Weighted cluster bounds for the spinless t–V model on the maple-leaf lattice at n = 1/2

Spinless fermions move on an infinite two-dimensional lattice with sites A, B, C, D, E and F in each cell. Each cell's bonds, with the far end's cell offset in brackets, are of three types:
  α: A–B, A–F, B–C, C–D, D–E, E–F
  β: A–D(1,0), B–E(0,1), F–C(1,−1)
  γ: A–E(1,0), B–D(1,0), B–F(0,1), C–E(0,1), A–C(1,−1), F–D(1,−1)
Each site has five bonds.

  H = Σ_bonds [−t T_ij + V q_i q_j],

with T_ij = c†_i c_j + h.c. and q_i = n_i − ½. Here t = 1 and V = 1. There are n = 1/2 fermions per site, or 3 per cell, and e is the ground-state energy per site. How well do clusters of 2 to 14 sites bound e from below?

Bounds are rounded outwards (lower ones down, upper ones up). Unless stated otherwise, gaps and percentages come from the printed numbers.

Single bonds. First write H as a sum of two-site operators h.
  α, 6 per cell: h = −T_12 + q_1 q_2. With N = 0 to 2 fermions the lowest levels are 0.25, −1.25 and 0.25.
  β, 3 per cell: the same h as α.
  γ, 6 per cell: the same h as α.
The minima add, so e ≥ [6 × (−1.25) + 3 × (−1.25) + 6 × (−1.25)]/6 = −3.1250.

Upper bounds come from trial states. Uncorrelated sites, filled at random, have energy 0. A Hartree–Fock state with about equal densities on all sites gives e ≤ −1.0069. Separate strips holding 9/10 of the bonds, in matrix-product states of bond dimension 50, give e ≤ −0.9456. A gap is the distance from a lower bound to −1.0069, relative to the energy 1.0069 gained over the uncorrelated sites.

Anderson's clusters. Averaging a ground state over the lattice's symmetries keeps its energy and gives equivalent terms equal means. All sites are equivalent. So if a cluster operator h has the same total coefficient, for each type of term, as one cell of H − μ Σ q_i, then 6e = ⟨h⟩, which is at least the lowest level λ of h over all sectors of particle number. Each bound has its own best μ, and a cluster's means refer to a mixture of the lowest states of h with the right density. The table gives the lower bound on e when each total is shared equally, and when the shares are optimized. Sites are named by position, so B10 is site B of cell (1,0).
row | sites | shape | bonds | largest sector | equal weights | optimized | gap | seconds
(a) | A00 B00 D10 | triangle | 1α 1β 1γ | 3 | −1.6915 | −1.6698 | 66% | <0.1
(b) | A00 B00 F01 D10 | two triangles | 1α 1β 3γ | 6 | −1.7337 | −1.4686 | 46% | <0.1
(c) | A00 B00 E01 F01 D10 | three triangles | 2α 2β 3γ | 10 | −1.4854 | −1.4604 | 45% | <0.1
(d) | A00 B00 E01 F01 C10 D10 | four triangles | 3α 3β 3γ | 20 | −1.4733 | −1.4594 | 45% | <0.1
(e) | A00 B00 C00 E01 F01 D10 | four triangles | 3α 2β 4γ | 20 | −1.4229 | −1.2448 | 24% | 0.2
(f) | A00 B00 C00 E01 F01 C10 D10 | five triangles | 4α 3β 4γ | 35 | −1.3180 | −1.2203 | 21% | 0.2
(g) | A01 B01 F01 F02 C10 C11 D11 E11 | six triangles | 4α 3β 6γ | 70 | −1.3434 | −1.1761 | 17% | 0.2
(h) | A00 B00 C00 A01 E01 F01 C10 D10 | six triangles | 5α 3β 5γ | 70 | −1.2531 | −1.1610 | 15% | 0.3
(i) | A00 B00 C00 A01 E01 F01 C10 D10 E10 | seven triangles | 6α 3β 6γ | 126 | −1.1844 | −1.1182 | 11% | 0.2
(j) | A01 B01 C01 F01 E02 F02 C10 C11 D11 E11 | eight triangles | 6α 4β 7γ | 252 | −1.2548 | −1.1300 | 12% | 1
(k) | A02 A11 B11 C11 A12 E12 F12 C20 C21 D21 E21 E22 | ten triangles | 6α 3β 12γ | 924 | −1.2693 | −1.1168 | 11% | 1
(l) | A01 B01 C01 F01 E02 F02 B10 C10 C11 D11 E11 F11 | ten triangles | 8α 5β 8γ | 924 | −1.1954 | −1.1115 | 10% | 2
(m) | A01 B01 A02 F02 B10 C10 A11 B11 C11 D11 E11 F11 E12 D21 | eleven triangles, 6-ring | 9α 5β 11γ | 3432 | −1.2386 | −1.1264 | 12% | 21
(n) | A01 B01 C01 F01 A02 E02 F02 B10 C10 D10 C11 D11 E11 F11 | twelve triangles | 10α 5β 10γ | 3432 | −1.1689 | −1.0893 | 8.2% | 7
With equal weights (b), (g), (j), (k), (l) and (m) each lose to some smaller cluster. Optimized, (h) with 8 sites beats every equal-weight row.

Number the sites as listed, from 1. Row (a) has bonds α 12, β 13, γ 23. Its optimized weights, at μ = 2, round to
  h = −6 T_12 − 3 T_13 − 6 T_23 + 6 q_1 q_2 + 3 q_1 q_3 + 6 q_2 q_3 − 3 q_1 − 6 q_2 − 3 q_3.
With 0, 1, 2, … fermions the lowest levels are about 9.75, −10.018, −10.018, −2.25. The proved minimum gives e ≥ −10.0184/6 ≥ −1.6698.

Row (d) has bonds α 12 34 56, β 16 23 45, γ 24 26 46. Its optimized weights, at μ = 0, round to
  h = −6(T_12 + T_34 + T_56)/3 − 3(T_16 + T_23 + T_45)/3 − 6(T_24 + T_26 + T_46)/3 + 6(q_1 q_2 + q_3 q_4 + q_5 q_6)/3 + 3(q_1 q_6 + q_2 q_3 + q_4 q_5)/3 + 6(q_2 q_4 + q_2 q_6 + q_4 q_6)/3 + 1.24(q_1 + q_3 + q_5)/3 − 1.24(q_2 + q_4 + q_6)/3.
The levels are about 3.75, −5.29, −7.40, −8.756, −6.37, −2.10, 3.75. The proved minimum gives e ≥ −8.7564/6 = −1.4594.

Row (e) has bonds α 12 23 45, β 16 24, γ 25 26 34 56. Its optimized weights, at μ = 0.22, round to
  h = −2.53 T_12 − 2.86 T_23 − 0.61 T_45 − 0.11 T_16 − 2.89 T_24 − 2.86 T_25 − 2.37 T_26 − 0.48 T_34 − 0.29 T_56 + 2.88 q_1 q_2 + 2.91 q_2 q_3 + 0.21 q_4 q_5 + 0.01 q_1 q_6 + 2.99 q_2 q_4 + 2.95 q_2 q_5 + 2.87 q_2 q_6 + 0.08 q_3 q_4 + 0.1 q_5 q_6 + 0.07 q_1 − 0.72 q_2 − 0.44 q_4 − 0.16 q_5 − 0.07 q_6.
The levels are about 4.41, −7.466, −7.467, −7.469, −7.466, −7.31, 3.09. The proved minimum gives e ≥ −7.4687/6 ≥ −1.2448.

Row (i) has bonds α 12 23 46 56 78 89, β 18 25 67, γ 19 26 28 35 47 68. In its certificate, at μ = 0.85, h is the sum over rows of the coefficient times the average of the operators.
operators | equal share | mean at equal shares (uncertified) | optimized coefficient, rounded
T_ij on α bonds, total −6:
  T_12, T_56, T_78 | 1/2 | 0.35 | −2.89
  T_23, T_46, T_89 | 1/2 | 0.25 | −3.11
T_ij on γ bonds, total −6:
  T_19, T_35, T_47 | 1/2 | 0.65 | −1.99
  T_26, T_28, T_68 | 1/2 | 0.39 | −4.01
q_i q_j on α bonds, total 6:
  q_1 q_2, q_5 q_6, q_7 q_8 | 1/2 | −0.05 | 4.34
  q_2 q_3, q_4 q_6, q_8 q_9 | 1/2 | −0.04 | 1.66
q_i q_j on γ bonds, total 6:
  q_1 q_9, q_3 q_5, q_4 q_7 | 1/2 | −0.13 | 0.22
  q_2 q_6, q_2 q_8, q_6 q_8 | 1/2 | −0.05 | 5.78
q_i, total −5.1:
  q_1, q_5, q_7 | 1/3 | −0.08 | −1.09
  q_2, q_6, q_8 | 1/3 | −0.04 | −3.14
  q_3, q_4, q_9 | 1/3 | 0.12 | −0.87
The terms that leave no choice add −3(T_18 + T_25 + T_67)/3 + 3(q_1 q_8 + q_2 q_5 + q_6 q_7)/3.
The levels are about 6.30, −1.67, −4.51, −6.682, −6.709, −6.708, −6.62, −5.72, −3.03, 1.20. The proved minimum gives e ≥ −6.7094/6 ≥ −1.1183. A separate certificate, not shown, has less rounded coefficients, and its own minimum over all particle numbers gives −1.1182. Equal weights let ⟨T_19⟩ exceed ⟨T_26⟩ by 0.26, and the optimum brings both to about 0.27.

Reweighting (i) gains 0.0662, or 37% of its gap at equal weights. By the unrounded bounds of separate runs, reweighting only q_i q_j gives 64% of that gain, only T_ij gives 57% and only q_i gives 26%. Reweighting all but q_i q_j gives 84%, all but T_ij gives 77% and all but q_i gives 80%.

The gap 0.1113 of (i) splits among the terms of H by the difference of their uncertified means:
term | coefficient per site | mean in the bound | in the best trial state | part of the gap
T_ij on α bonds | −1 | 0.527 | 0.429 | 0.098
T_ij on β bonds | −0.5 | 0.365 | 0.471 | −0.053
T_ij on γ bonds | −1 | 0.266 | 0.253 | 0.013
q_i q_j on α bonds | 1 | −0.089 | −0.046 | 0.043
q_i q_j on β bonds | 0.5 | −0.038 | −0.055 | −0.009
q_i q_j on γ bonds | 1 | −0.035 | −0.016 | 0.019

Result: −1.0893 ≤ e ≤ −1.0069, a gap of 8.2%. The lower bound comes from row (n), by a separate certificate that is not shown.